51 particles with the Coulomb repulsion 1/r in a periodic 2D cell

51 identical classical particles lie in a periodic cell of area 51, which is a 60° rhombus. They and their images interact by v(r) = 1/r, in a uniform neutralizing background. Enclose e₀, the least value of the energy per particle e.

Bounds, including those on the frustration, are rounded outwards (lower ones down, upper ones up) after allowing for numerical error, which can move even a round value. Gaps come from the printed bounds.

The edges are 7.674, 7.674, and the wave exp(2πik·x) with indices (n₁ n₂) has k² = q/44.167, where q = n₁² + n₂² − n₁n₂. Take Ewald's split v = s + w with s = erfc(√π r)/r, and let a hat denote the Fourier transform. Then e = b + ½ Σ s(r) + ½ Σ m ŵ(k). The first sum is over a particle's partners and images, averaged over particles, and the second over k ≠ 0, with m = |Σ exp(2πik·x)|²/2601. The constant is b = [−ŝ(0) − w(0)]/2 = −2. Both sums are nonnegative, so e₀ ≥ −2.0001.

A Bravais lattice fits if its reciprocal basis has integer indices with determinant ±51. The best found are:
basis | q | first three r (partners) | ½ Σ s | ½ Σ m ŵ | e, at most
(1 7) (8 5) | 43, 49 | 0.987 (2), 1.053 (2), 1.232 (2) | 0.0231034 | 0.0231034 | −1.953793
(7 5) (1 8) | 39, 57 | 0.94 (2), 1.136 (2), 1.194 (2) | 0.0259 | 0.0259 | −1.9482
(4 −3) (5 9) | 37, 61 | 0.915 (2), 1.175 (2), 1.194 (2) | 0.0289 | 0.0289 | −1.9422
(1 6) (9 3) | 31, 63 | 0.838 (2), 1.194 (2), 1.435 (2) | 0.04533 | 0.04533 | −1.9093
The best of 304 numerical descents is lower by 0.003058. A particle's nearest partners average 0.24 at 0.96–0.97, 0.78 at 0.98–1.01, 4.43 at 1.02–1.14, 0.16 at 1.18, 0.16 at 1.24–1.25 and 0.16 at 1.32–1.33, and its verified energy gives e₀ ≤ −1.956851.

Following Delsarte and Yudin, move a function g(x) = Σ g_k cos(2πk·x)/51 from the first sum to the second. Both stay nonnegative if g lies below s summed over images and g_k ≥ −ŵ(k), and the bound rises by [g₀ − g(0)]/2. Linear programs find g, and Taylor bounds on boxes prove the inequality. Gaps are relative to the 0.0431 between b and the upper bound. Unused waves have g_k = 0, so their ½ Σ m ŵ is dropped, which is listed for the best trial on the same scale. The relaxed (dual) optimum can give an unused wave an impossible m ≤ −0.002, and the first with k² < 5.5 is named.
q up to | waves | lower bound | gap | dropped | violated | seconds
13 | 54 | −1.9962 | 91% | 50% | m(4 4) = −0.37 | 0.3
28 | 108 | −1.9850 | 65% | 49% | m(6 5) = −0.29 | 0.3
49 | 186 | −1.9806 | 55% | 5.8% | m(8 8) = −0.011 | 0.6
97 | 360 | −1.96076 | 9.1% | under 0.1% | m(11 9) = −0.16 | 0.3
148 | 546 | −1.96043 | 8.3% | under 0.1% | m(13 13) = −0.033 | 0.8
219 | 804 | −1.960427 | 8.3% | under 0.1% | m(16 14) = −0.019 | 0.5
So −1.960427 ≤ e₀ ≤ −1.956851.

Some waves of the best certificate, with m averaged over those related by symmetry (uncertified; 0 means zero within the solvers' tolerance):
indices | number | q | k | ŵ | ŵ + g_k | m, relaxed | m, trial
(1 1) | 6 | 1 | 0.150 | 4.69 | 4.72 | 0 | 1×10⁻⁶
(2 1) | 6 | 3 | 0.261 | 1.97 | 1.99 | 0 | 1×10⁻⁵
(2 2) | 6 | 4 | 0.301 | 1.50 | 1.51 | 0 | 2×10⁻⁶
(5 5) | 6 | 25 | 0.752 | 0.0788 | 0.0545 | 0 | 7×10⁻⁷
(6 3) | 6 | 27 | 0.782 | 0.0640 | 0.0403 | 0 | 0.0001
(6 4) | 12 | 28 | 0.796 | 0.0577 | 0.0345 | 0 | 0.00096
(6 5) | 12 | 31 | 0.838 | 0.0426 | 0.0212 | 0 | 1×10⁻⁵
(6 6) | 6 | 36 | 0.903 | 0.0262 | 0.00831 | 0 | 0.0035
(7 4) | 12 | 37 | 0.915 | 0.0238 | 0.00682 | 0 | 0.0046
(7 5) | 12 | 39 | 0.940 | 0.0197 | 0.0042 | 0 | 0.0039
(7 6) | 12 | 43 | 0.987 | 0.0136 | 0.0014 | 0 | 0.015
(8 4) | 6 | 48 | 1.042 | 0.00861 | 0 | 0.0045 | 0.067
(7 7) | 6 | 49 | 1.053 | 0.00787 | 0 | 0.14 | 0.0027
(8 5) | 12 | 49 | 1.053 | 0.00787 | 0 | 0.081 | 0.30
(8 6) | 12 | 52 | 1.085 | 0.00602 | 0 | 0.35 | 0.024
(8 7) | 12 | 57 | 1.136 | 0.00388 | 0.00037 | 0 | 0.00059
(9 5) | 12 | 61 | 1.175 | 0.00274 | 0.00088 | 0 | 0.058
(9 6) | 12 | 63 | 1.194 | 0.00231 | 0.0011 | 0 | 0.033
(8 8) | 6 | 64 | 1.204 | 0.00212 | 0.0012 | 0 | 5×10⁻⁶
(9 7) | 12 | 67 | 1.232 | 0.00164 | 0.0015 | 0 | 0.016
Over all waves, and from unrounded values, the trial's ½ Σ (ŵ + g_k) m is 54% of the gap, with 9% from (9 5), and its pairs' s − g is the rest.

The infinite triangular crystal has e = −1.9605158. This cell provably frustrates it, by between 8.8×10⁻⁵ and 0.0037 per particle.